Density-matrix bounds for H₂NCO as the C–O bond stretches, (7e, 7o)

The model geometry is planar Cs, with these bond lengths in Å: C–O 1.19; C–N 1.34; N–H1 1.01; N–H2 1.01. Angles: O–C–N 130°, H1–N–C 120°, H2–N–C 121°. Dihedral: H1–N–C–O 180°. From there C–O is set to r = 1, 1.19, 1.4, 1.7, 2, 2.4 and 3 Å, the pieces moving rigidly. At each point H is the Coulomb Hamiltonian of 7 electrons in the 7 natural orbitals of a ²A′ CASSCF/def2-SVP solution, with 8 inner orbitals (6 a′, 2 a″) kept full. This finite model is defined by its integrals in double precision, and its lower bounds say nothing about the continuum.

Orbitals at 1.19 Å (Cs labels; main atomic weights):
1 (a′): in-plane π(C–O); O 2p 64%, C 2p 26%
2 (a′): σ(C–O); O 2p 57%, C 2p 18%
3 (a′): σ(N–H1); N 2p 45%, H1 1s 34%
4 (a′): in-plane π*(C–O); C 2p 44%, O 2p 28%
5 (a′): σ*(N–H1); H1 1s 53%, N 2p 19%
6 (a′): σ*(C–O); C 2p 29%, O 2p 19%, C 2s 18%, non-valence 10%
7 (a″): π*(C–O, C–N); C 2p 57%, O 2p 17%, non-valence 18%

E(r) is H's lowest doublet eigenvalue, in millihartree (mEh) from −168.175 hartree. The correlation energy will mean its depth below Φ, the high-spin determinant of these orbitals with most weight in that state. How do the lower bounds hold up along this path, and what do they prove about its shape?

Energy bounds are rounded outwards (lower ones down, upper ones up). The gaps and percentages that follow come from the printed numbers.

⟨H⟩ is linear in the one- and two-electron density matrices (the moments), so its minimum under conditions that every state obeys is a lower bound, here certified in interval arithmetic. The minimizing moments are called the optimum. With annihilators a, occupations n = a†a and their total N, ⟨B†B⟩ ≥ 0 for any linear combination B of monomials aa (D), a†a† (Q) or a†a (G). For aaa (T1) or a†aa (T2), the three-electron terms cancel in ⟨B†B + BB†⟩ ≥ 0. With S_z = S = 1/2, the sum rules are ⟨X(N↑ − 4)⟩ = ⟨X(N↓ − 3)⟩ = ⟨XS₊⟩ = 0 for X = 1 or a†a.

Full CI gives the trial state Ψ (²A′), which is numerically exact, so the gaps below are the lower bounds' own slack.
r | natural occupations | weight of Φ | correlation energy | E ≤
1 Å | 2.00 1.99 1.98 1.00 0.02 0.01 0.00 | 0.99 | 34.9 | 47.278
1.19 Å | 1.99 1.99 1.98 1.00 0.02 0.01 0.00 | 0.98 | 46.0 | −45.848
1.4 Å | 1.98 1.97 1.97 1.01 0.04 0.02 0.01 | 0.96 | 68.3 | −0.774
1.7 Å | 1.98 1.96 1.91 1.01 0.09 0.04 0.02 | 0.92 | 84.6 | 72.498
2 Å | 1.98 1.96 1.75 1.00 0.25 0.04 0.02 | 0.83 | 114 | 109.149
2.4 Å | 1.98 1.96 1.41 1.00 0.59 0.04 0.02 | 0.62 | 181 | 121.745
3 Å | 1.98 1.96 1.15 1.00 0.85 0.04 0.02 | 0.45 | 259 | 123.474
At 3 Å, Φ is a poor reference. It may lie well above the Hartree–Fock determinant, which would make the relative gaps there look smaller.

Lower bounds, with each gap as a share of the correlation energy:
r | DQ | DQG | DQG+T1 | DQG+T1+T2
1 Å | 7.9 (113%) | 46.447 (2.4%) | 47.145 (0.38%) | 47.275 (0.0086%)
1.19 Å | −108.6 (136%) | −47.059 (2.6%) | −46.106 (0.56%) | −45.857 (0.020%)
1.4 Å | −124.6 (181%) | −3.62 (4.2%) | −1.408 (0.93%) | −0.799 (0.037%)
1.7 Å | −328 (473%) | 67.32 (6.1%) | 71.599 (1.1%) | 72.466 (0.038%)
2 Å | −480 (517%) | 103.04 (5.4%) | 108.318 (0.73%) | 109.107 (0.037%)
2.4 Å | −584 (390%) | 116.84 (2.7%) | 121.107 (0.35%) | 121.703 (0.023%)
3 Å | −661 (303%) | 119.71 (1.5%) | 123.150 (0.13%) | 123.458 (0.0062%)
mean seconds | 0.5 | 0.8 | 1.4 | 10

Next is the DQG optimum, uncertified. An eigenvalue is the least value of a condition's mean square over B with coefficients of norm 1 (– if above −10⁻⁵).
r | DQG gap | largest difference from Ψ's occupations | T1 eigenvalue | T2 eigenvalue | gap closed by T1
1 Å | 0.831 | 0.0006 | −0.00096 | −0.0018 | 84%
1.19 Å | 1.211 | 0.0016 | −0.0018 | −0.0034 | 79%
1.4 Å | 2.846 | 0.0052 | −0.0050 | −0.0079 | 78%
1.7 Å | 5.178 | 0.014 | −0.0090 | −0.015 | 83%
2 Å | 6.109 | 0.018 | −0.015 | −0.019 | 86%
2.4 Å | 4.905 | 0.021 | −0.020 | −0.024 | 87%
3 Å | 3.764 | 0.017 | −0.019 | −0.023 | 91%

At 1.19 Å, Ψ has the leading weights |2221000⟩ 0.979, |2201200⟩ 0.0056, |1122010⟩ 0.0035 (digits are occupations of that point's natural orbitals, in order). The DQG optimum violates T2, for example on orbitals 5 [σ*(N–H1)] and 6 [σ*(C–O)]. Take B₁ = a†₆↑a₆↓a₅↓ and B₂ = a†₅↑a₆↓a₅↓ (braces are anticommutators).
rounded mean of | Ψ | DQG
{B₁†, B₁} = n₅↓(1−n₆↑)n₆↓ + (1−n₅↓)n₆↑(1−n₆↓) = n₆↑ − n₅↓n₆↑ + n₅↓n₆↓ − n₆↑n₆↓ | 0.0032 | 0.0025
{B₂†, B₂} = (1−n₅↑)n₅↓n₆↓ + n₅↑(1−n₅↓)(1−n₆↓) | 0.0006 | 0.0001
{B₁†, B₂} = −[n₅↓n₆↓ − (1−n₅↓)(1−n₆↓)]a†₅↑a₆↑ = (1 − n₅↓ − n₆↓)a†₅↑a₆↑ | −0.0012 | −0.0016
In the last column the cross term's size exceeds the Cauchy–Schwarz limit √(0.0025×0.0001) = 0.0005. For B = B₁ + 2B₂, ⟨B†B + BB†⟩ = 0.0025 + 4×0.0001 − 4×0.0016 = −0.0035, against 0.0008 in Ψ. Alone, this 2×2 block gives E ≥ −47.049, closing 0.8% of the gap.

That optimum also violates T1, for example on orbitals 3 [σ(N–H1)], 5 [σ*(N–H1)] and 6 [σ*(C–O)]. For B = a₆↓a₅↓a₃↓, {B†, B} = n₃↓n₅↓n₆↓ + (1−n₃↓)(1−n₅↓)(1−n₆↓) = 1 − n₃↓ − n₅↓ − n₆↓ + n₃↓n₅↓ + n₃↓n₆↓ + n₅↓n₆↓ has the mean 0.0001 in Ψ, but −0.0004 in that optimum. Alone, this inequality gives E ≥ −47.053, closing 0.5% of the gap.

At 2 Å, where the DQG gap is largest in mEh, Ψ has the leading weights |2221000⟩ 0.830, |2201200⟩ 0.101, |2211100⟩ 0.035. The DQG optimum violates T2, for example on orbitals 4 [O 2p] and 6 [π*(C–N)]. For B = a†₆↑a₆↓a₄↓, {B†, B} = n₄↓(1−n₆↑)n₆↓ + (1−n₄↓)n₆↑(1−n₆↓) = n₆↑ − n₄↓n₆↑ + n₄↓n₆↓ − n₆↑n₆↓ has the rounded mean 0.000 in Ψ, but −0.005 in that optimum. Alone, this inequality gives E ≥ 103.12, closing 1.3% of the gap.

That optimum also violates T1, for example on orbitals 2 [on C], 5 [σ*(C–O)] and 6 [π*(C–N)]. For B = a₆↓a₅↑a₂↑, {B†, B} = n₂↑n₅↑n₆↓ + (1−n₂↑)(1−n₅↑)(1−n₆↓) = 1 − n₂↑ − n₅↑ − n₆↓ + n₂↑n₅↑ + n₂↑n₆↓ + n₅↑n₆↓ has the rounded mean 0.000 in Ψ, but −0.004 in that optimum. Alone, this inequality gives E ≥ 103.10, closing 1.0% of the gap.

At 3 Å, Ψ has the leading weights |2221000⟩ 0.447, |2201200⟩ 0.300, |2211100⟩ 0.226. The DQG optimum violates T2, for example on orbitals 2 [on C], 3 [σ(C–O)], 5 [σ*(C–O)] and 6 [π*(C–N)]. Take B₁ = a†₅↑a₆↑a₂↑ and B₂ = a†₃↓a₆↓a₂↑.
rounded mean of | Ψ | DQG
{B₁†, B₁} = n₂↑(1−n₅↑)n₆↑ + (1−n₂↑)n₅↑(1−n₆↑) = n₅↑ − n₂↑n₅↑ + n₂↑n₆↑ − n₅↑n₆↑ | 0.000 | 0.001
{B₂†, B₂} = n₂↑(1−n₃↓)n₆↓ + (1−n₂↑)n₃↓(1−n₆↓) | 0.000 | −0.002
{B₁†, B₂} = −[n₂↑ + (1−n₂↑)]a†₃↓a†₆↑a₆↓a₅↑ = −a†₃↓a†₆↑a₆↓a₅↑ | 0.000 | −0.010
The last column's −0.002 for B₂ is already impossible, and the cross term makes it worse. For B = B₁ + B₂, ⟨B†B + BB†⟩ = 0.001 − 0.002 − 2×0.010 = −0.021, against 0.000 in Ψ. Alone, this 2×2 block, the better of two tried, gives E ≥ 120.05, closing 9.0% of the gap.

One point's lower bound and another's upper bound enclose E(3 Å) − E(1.19 Å), which the trial energies put at 169.322.
conditions | at least | at most | width over that
DQG | 119.71 − (−45.848) = 165.558 | 123.474 − (−47.059) = 170.533 | 2.9%
DQG+T1 | 123.150 − (−45.848) = 168.998 | 123.474 − (−46.106) = 169.58 | 0.34%
DQG+T1+T2 | 123.458 − (−45.848) = 169.306 | 123.474 − (−45.857) = 169.331 | 0.015%
DQG proves that 1.19 Å is the lowest of these points in this orbital space, whereas DQ cannot rule out 1.4 Å, 1.7 Å, 2 Å, 2.4 Å or 3 Å.